Two-electron density-matrix bounds for HCSi⁻ with Si–C–H at 135°, (8e, 8o)

The model geometry is linear, with these bond lengths in Å: Si–C 1.64; C–H 1.09. From there the angle Si–C–H is set to 135°. H is the Coulomb Hamiltonian of 8 electrons in the 8 natural orbitals of a ¹A′ CASSCF/cc-pVDZ solution, with 7 inner orbitals (6 a′, 1 a″) kept full. This finite model is defined by its integrals in double precision, and its lower bounds say nothing about the continuum.

Orbitals (Cs labels; main atomic weights):
1 (a′): σ(Si–C, C–H); C 2s 46%, H 1s 26%
2 (a′): σ(Si–C, C–H); C 2p 52%, Si 3p 23%
3 (a″): π(Si–C); C 2p 54%, Si 3p 45%
4 (a′): in-plane π(Si–C); C 2p 54%, Si 3p 36%
5 (a′): in-plane π*(Si–C); Si 3p 55%, C 2p 35%
6 (a″): π*(Si–C); Si 3p 51%, C 2p 46%
7 (a′): σ*(Si–C); Si 3p 40%, C 2s 30%
8 (a′): σ*(C–H); H 1s 46%, C 2p 38%

The determinant Φ with occupations |22220000⟩ lies at −327.2524 hartree. E is H's lowest singlet eigenvalue, in millihartree (mEh) from there, and −E will be called the correlation energy. How closely does each positivity condition bound E, and what does it forbid?

Energy bounds are rounded outwards (lower ones down, upper ones up). The gaps and percentages that follow come from the printed numbers, and are rounded down where marked ≥.

⟨H⟩ is linear in the one- and two-electron density matrices (the moments), so its minimum under conditions that every state obeys is a lower bound, here certified in interval arithmetic. The minimizing moments are called the optimum. With annihilators a, occupations n = a†a and their total N, ⟨B†B⟩ ≥ 0 for any linear combination B of monomials aa (D), a†a† (Q) or a†a (G). For aaa (T1) or a†aa (T2), the three-electron terms cancel in ⟨B†B + BB†⟩ ≥ 0. The moments are spin-invariant, and obey the sum rules ⟨X(N − 8)⟩ = ⟨XS_z⟩ = 0 for X = 1 or a†a. So the 8 electrons form 10 singlet and 18 triplet pairs, as do the 8 holes. The 616 distinct moments fill blocks of these sizes.
operators | A′ | A″
D, Q, spin 0 | 24 | 12
D, Q, spin 1 | 16 | 12
G, spin 0 | 40 | 24
G, spin 1 | 40 | 24
T1, spin 1/2 | 94 | 74
T1, spin 3/2 | 26 | 30
T2, spin 1/2 | 288 | 224
T2, spin 3/2 | 120 | 104

H couples Φ by V = 124 mEh to a function with occupations |22202000⟩ that lies Δ = 539 above it, so those two alone reach about Δ/2 − √(V² + Δ²/4) = −27. Full CI (924 ¹A′ functions) gives a state Ψ with the leading weights |22220000⟩ 0.900, |22202000⟩ 0.024, |22111100⟩ 0.021, |22020200⟩ 0.018, |21120110⟩ 0.0039, |12120110⟩ 0.0032 and occupations 1.978, 1.972, 1.924, 1.913, 0.088, 0.077, 0.024, 0.023. Ψ proves E ≤ −123.756 and is numerically exact, so a lower bound's gap to that is its own slack. Among cheaper upper bounds, CISD (87 functions) gives −112.2, CISDT (299 functions) gives −112.8 and CISDTQ (625 functions) gives −123.26.

In the ladder, Pauli caps each spin orbital at one electron. An eigenvalue is the least value of a condition's mean square over B with coefficients of norm 1, and the last column has those below −10⁻⁵ of the next two conditions, at each optimum.
conditions | E ≥ | gap | gap over −E | seconds | eigenvalues
D | −3575 | 3451.244 | 2789% | 0.1 | Q −2.9, G −11
D+Pauli | −2182 | 2058.244 | 1663% | 0.1 | Q −1.0, G −5.0
DQ | −862 | 738.244 | 597% | 0.2 | G −2.1, T1 −0.37
DG | −145.9 | 22.144 | 18% | 0.2 | Q −0.061, T1 −0.055
DQG | −140.01 | 16.254 | 13% | 0.3 | T1 −0.011, T2 −0.015
DQG+T1 | −129.53 | 5.774 | 4.7% | 0.6 | T2 −0.0033
DQG+T2 | −124.735 | 0.979 | 0.79% | 3.6 | –
DQG+T1+T2 | −124.735 | 0.979 | 0.79% | 3.9 | –

D alone lets orbital 2 [σ(Si–C, C–H)] hold 3.76 electrons, and Pauli closes 40% of the D gap.

The D+Pauli optimum violates Q, for example on orbitals 1, 2 [σ(Si–C, C–H)]. Take B₁ = a†₂↑a†₂↓ and B₂ = a†₁↑a†₁↓.
rounded mean of | Ψ | D+Pauli
B₁†B₁ = (1−n₂↑)(1−n₂↓) = 1 − n₂↑ − n₂↓ + n₂↑n₂↓ | 0.005 | 0.862
B₂†B₂ = (1−n₁↑)(1−n₁↓) = 1 − n₁↑ − n₁↓ + n₁↑n₁↓ | 0.004 | 0.445
B₁†B₂ = a₂↓a₂↑a†₁↑a†₁↓ = a†₁↑a†₁↓a₂↓a₂↑ | 0.003 | −1.482
In the last column the cross term's size exceeds the Cauchy–Schwarz limit √(0.862×0.445) = 0.619. For B = B₁ + B₂, ⟨B†B⟩ = 0.862 + 0.445 − 2×1.482 = −1.657, against 0.015 in Ψ. In all, Q closes 64% of the D+Pauli gap. Imposing this 2×2 block alone gives E ≥ −2098, or 6.4% of the gain from Q. All of Q on these 2 orbitals gives E ≥ −1901, or 21% of that gain.

The DQ optimum violates G, for example on orbitals 1, 2 [σ(Si–C, C–H)]. Take B₁ = a†₂↓a₁↓ and B₂ = a†₁↑a₂↑.
rounded mean of | Ψ | DQ
B₁†B₁ = n₁↓(1−n₂↓) = n₁↓ − n₁↓n₂↓ | 0.013 | −0.040
B₂†B₂ = (1−n₁↑)n₂↑ = n₂↑ − n₁↑n₂↑ | 0.010 | −0.042
B₁†B₂ = a†₁↓a₂↓a†₁↑a₂↑ = a†₁↑a†₁↓a₂↓a₂↑ | 0.003 | −0.241
The last column's −0.042 for B₂ is already impossible, and the cross term makes it worse. For B = B₁ + B₂, ⟨B†B⟩ = −0.040 − 0.042 − 2×0.241 = −0.564, against 0.029 in Ψ. In all, G closes 98% of the DQ gap. Imposing this 2×2 block alone gives E ≥ −858, or 0.6% of the gain from G. All of G on these 2 orbitals gives E ≥ −857, or 0.7% of that gain.

The DG optimum violates Q, for example on orbitals 3 [π(Si–C)], 4 [in-plane π(Si–C)] and 6 [π*(Si–C)]. Take B₁ = a†₆↑a†₆↓, B₂ = a†₄↑a†₄↓ and B₃ = a†₃↑a†₃↓.
rounded mean of | Ψ | DG
B₁†B₁ = (1−n₆↑)(1−n₆↓) = 1 − n₆↑ − n₆↓ + n₆↑n₆↓ | 0.945 | 0.943
B₂†B₂ = (1−n₄↑)(1−n₄↓) = 1 − n₄↑ − n₄↓ + n₄↑n₄↓ | 0.028 | 0.027
B₃†B₃ = (1−n₃↑)(1−n₃↓) = 1 − n₃↑ − n₃↓ + n₃↑n₃↓ | 0.022 | 0.021
B₁†B₂ = a₆↓a₆↑a†₄↑a†₄↓ = a†₄↑a†₄↓a₆↓a₆↑ | −0.023 | −0.046
B₁†B₃ = a₆↓a₆↑a†₃↑a†₃↓ = a†₃↑a†₃↓a₆↓a₆↑ | −0.138 | −0.157
B₂†B₃ = a₄↓a₄↑a†₃↑a†₃↓ = a†₃↑a†₃↓a₄↓a₄↑ | 0.006 | −0.016
For B = B₁ + 2B₂ + 4B₃, the last column gives ⟨B†B⟩ = 0.943 + 4×0.027 + 16×0.021 − 4×0.046 − 8×0.157 − 16×0.016 = −0.309, against 0.309 in Ψ. In all, Q closes 27% of the DG gap. Imposing this 3×3 block alone gives E ≥ −145.7, or 3.4% of the gain from Q. All of Q on these 3 orbitals gives E ≥ −145.7, or 3.4% of that gain.

The DQG optimum violates T1, for example on orbitals 4 [in-plane π(Si–C)], 5 [in-plane π*(Si–C)] and 6 [π*(Si–C)]. Take B₁ = a₆↓a₅↑a₄↑ and B₂ = a₆↑a₅↑a₄↓ (braces are anticommutators).
rounded mean of | Ψ | DQG
{B₁†, B₁} = n₄↑n₅↑n₆↓ + (1−n₄↑)(1−n₅↑)(1−n₆↓) = 1 − n₄↑ − n₅↑ − n₆↓ + n₄↑n₅↑ + n₄↑n₆↓ + n₅↑n₆↓ | 0.0050 | 0.0051
{B₂†, B₂} = n₄↓n₅↑n₆↑ + (1−n₄↓)(1−n₅↑)(1−n₆↑) | 0.0077 | 0.0045
{B₁†, B₂} = [n₅↑ + (1−n₅↑)]a†₄↑a†₆↓a₆↑a₄↓ = a†₄↑a†₆↓a₆↑a₄↓ | 0.0035 | 0.0066
In the last column the cross term's size exceeds the Cauchy–Schwarz limit √(0.0051×0.0045) = 0.0048. For B = B₁ − B₂, ⟨B†B + BB†⟩ = 0.0051 + 0.0045 − 2×0.0066 = −0.0036, against 0.0057 in Ψ. In all, T1 closes 64% of the DQG gap. Imposing this 2×2 block alone gains next to nothing. All of T1 on these 3 orbitals gains next to nothing.

The DQG optimum violates T2, for example on orbitals 3 [π(Si–C)], 4 [in-plane π(Si–C)] and 6 [π*(Si–C)]. Take B₁ = a†₆↓a₆↑a₃↑ and B₂ = a†₄↓a₄↑a₃↑.
rounded mean of | Ψ | DQG
{B₁†, B₁} = n₃↑n₆↑(1−n₆↓) + (1−n₃↑)(1−n₆↑)n₆↓ = n₆↓ + n₃↑n₆↑ − n₃↑n₆↓ − n₆↑n₆↓ | 0.0057 | 0.0046
{B₂†, B₂} = n₃↑n₄↑(1−n₄↓) + (1−n₃↑)(1−n₄↑)n₄↓ | 0.0081 | 0.0037
{B₁†, B₂} = [n₃↑ + (1−n₃↑)]a†₄↓a†₆↑a₆↓a₄↑ = a†₄↓a†₆↑a₆↓a₄↑ | 0.0035 | 0.0066
In the last column the cross term's size exceeds the Cauchy–Schwarz limit √(0.0046×0.0037) = 0.0041. For B = B₁ − B₂, ⟨B†B + BB†⟩ = 0.0046 + 0.0037 − 2×0.0066 = −0.0049, against 0.0068 in Ψ. In all, T2 closes 94% of the DQG gap. Imposing this 2×2 block alone gives E ≥ −139.98, or 0.2% of the gain from T2. All of T2 on these 3 orbitals gives E ≥ −139.97, or 0.3% of that gain.

The DQG+T1 optimum violates T2, for example on orbitals 1, 2 [σ(Si–C, C–H)], 3 [π(Si–C)], 4 [in-plane π(Si–C)] and 6 [π*(Si–C)]. Take B₁ = a†₄↓a₄↑a₃↑, B₂ = a†₂↓a₃↑a₂↑, B₃ = a†₆↓a₆↑a₃↑ and B₄ = a†₁↓a₃↑a₁↑.
rounded mean of | Ψ | DQG+T1
{B₁†, B₁} = n₃↑n₄↑(1−n₄↓) + (1−n₃↑)(1−n₄↑)n₄↓ = n₄↓ + n₃↑n₄↑ − n₃↑n₄↓ − n₄↑n₄↓ | 0.00810 | 0.00761
{B₂†, B₂} = n₂↑(1−n₂↓)n₃↑ + (1−n₂↑)n₂↓(1−n₃↑) | 0.00728 | 0.00694
{B₃†, B₃} = n₃↑n₆↑(1−n₆↓) + (1−n₃↑)(1−n₆↑)n₆↓ | 0.00567 | 0.00634
{B₄†, B₄} = n₁↑(1−n₁↓)n₃↑ + (1−n₁↑)n₁↓(1−n₃↑) | 0.00507 | 0.00379
{B₁†, B₂} = −[n₃↑ + (1−n₃↑)]a†₂↓a†₄↑a₄↓a₂↑ = −a†₂↓a†₄↑a₄↓a₂↑ | 0.00145 | 0.00215
{B₁†, B₃} = [n₃↑ + (1−n₃↑)]a†₄↑a†₆↓a₆↑a₄↓ = a†₄↑a†₆↓a₆↑a₄↓ | 0.00353 | 0.00477
{B₁†, B₄} = −[n₃↑ + (1−n₃↑)]a†₁↓a†₄↑a₄↓a₁↑ = −a†₁↓a†₄↑a₄↓a₁↑ | 0.00135 | 0.00138
{B₂†, B₃} = −[n₃↑ + (1−n₃↑)]a†₂↑a†₆↓a₆↑a₂↓ = −a†₂↑a†₆↓a₆↑a₂↓ | −0.00094 | −0.00123
{B₂†, B₄} = [n₃↑ + (1−n₃↑)]a†₁↓a†₂↑a₂↓a₁↑ = a†₁↓a†₂↑a₂↓a₁↑ | −0.00225 | −0.00181
{B₃†, B₄} = −[n₃↑ + (1−n₃↑)]a†₁↓a†₆↑a₆↓a₁↑ = −a†₁↓a†₆↑a₆↓a₁↑ | −0.00062 | −0.00098
For B = 3B₁ − 2B₂ − 3B₃ − 3B₄, the last column gives ⟨B†B + BB†⟩ = 9×0.00761 + 4×0.00694 + 9×0.00634 + 9×0.00379 − 12×0.00215 − 18×0.00477 − 18×0.00138 − 12×0.00123 − 12×0.00181 − 18×0.00098 = −0.00320, against 0.04400 in Ψ. In all, T2 closes 83% of the DQG+T1 gap. Imposing this 4×4 block alone gains next to nothing. All of T2 on these 5 orbitals gains next to nothing.

The optima's moments, here and above, are uncertified. In this selection, n with no arrow counts both spins, and S is an orbital's spin.
rounded mean of | Ψ | DQG+T1+T2 | DQG+T1 | DQG | DQ
n₁ | 1.978 | 1.978 | 1.977 | 1.970 | 1.613
n₂ | 1.972 | 1.972 | 1.969 | 1.968 | 1.607
n₃ | 1.924 | 1.922 | 1.917 | 1.912 | 1.606
n₄ | 1.913 | 1.911 | 1.906 | 1.899 | 1.605
n₅ | 0.088 | 0.090 | 0.095 | 0.102 | 0.394
n₆ | 0.077 | 0.080 | 0.084 | 0.090 | 0.394
n₇ | 0.024 | 0.025 | 0.027 | 0.031 | 0.394
n₈ | 0.023 | 0.023 | 0.025 | 0.029 | 0.388
a†₅↑a†₅↓a₄↓a₄↑ | −0.158 | −0.159 | −0.165 | −0.174 | −0.443
a†₆↑a†₆↓a₃↓a₃↑ | −0.138 | −0.140 | −0.143 | −0.140 | −0.484
a†₈↑a†₈↓a₂↓a₂↑ | −0.052 | −0.052 | −0.054 | −0.071 | −0.309
S₃·S₆ | −0.016 | −0.015 | −0.017 | −0.016 | 0.050
S₄·S₅ | −0.015 | −0.014 | −0.016 | −0.015 | 0.039

So −124.735 ≤ E ≤ −123.756. CISD provably holds at least 112.2/140.01 ≥ 80.1% of the correlation energy by DQG, and 112.2/124.735 ≥ 89.9% by DQG+T1+T2.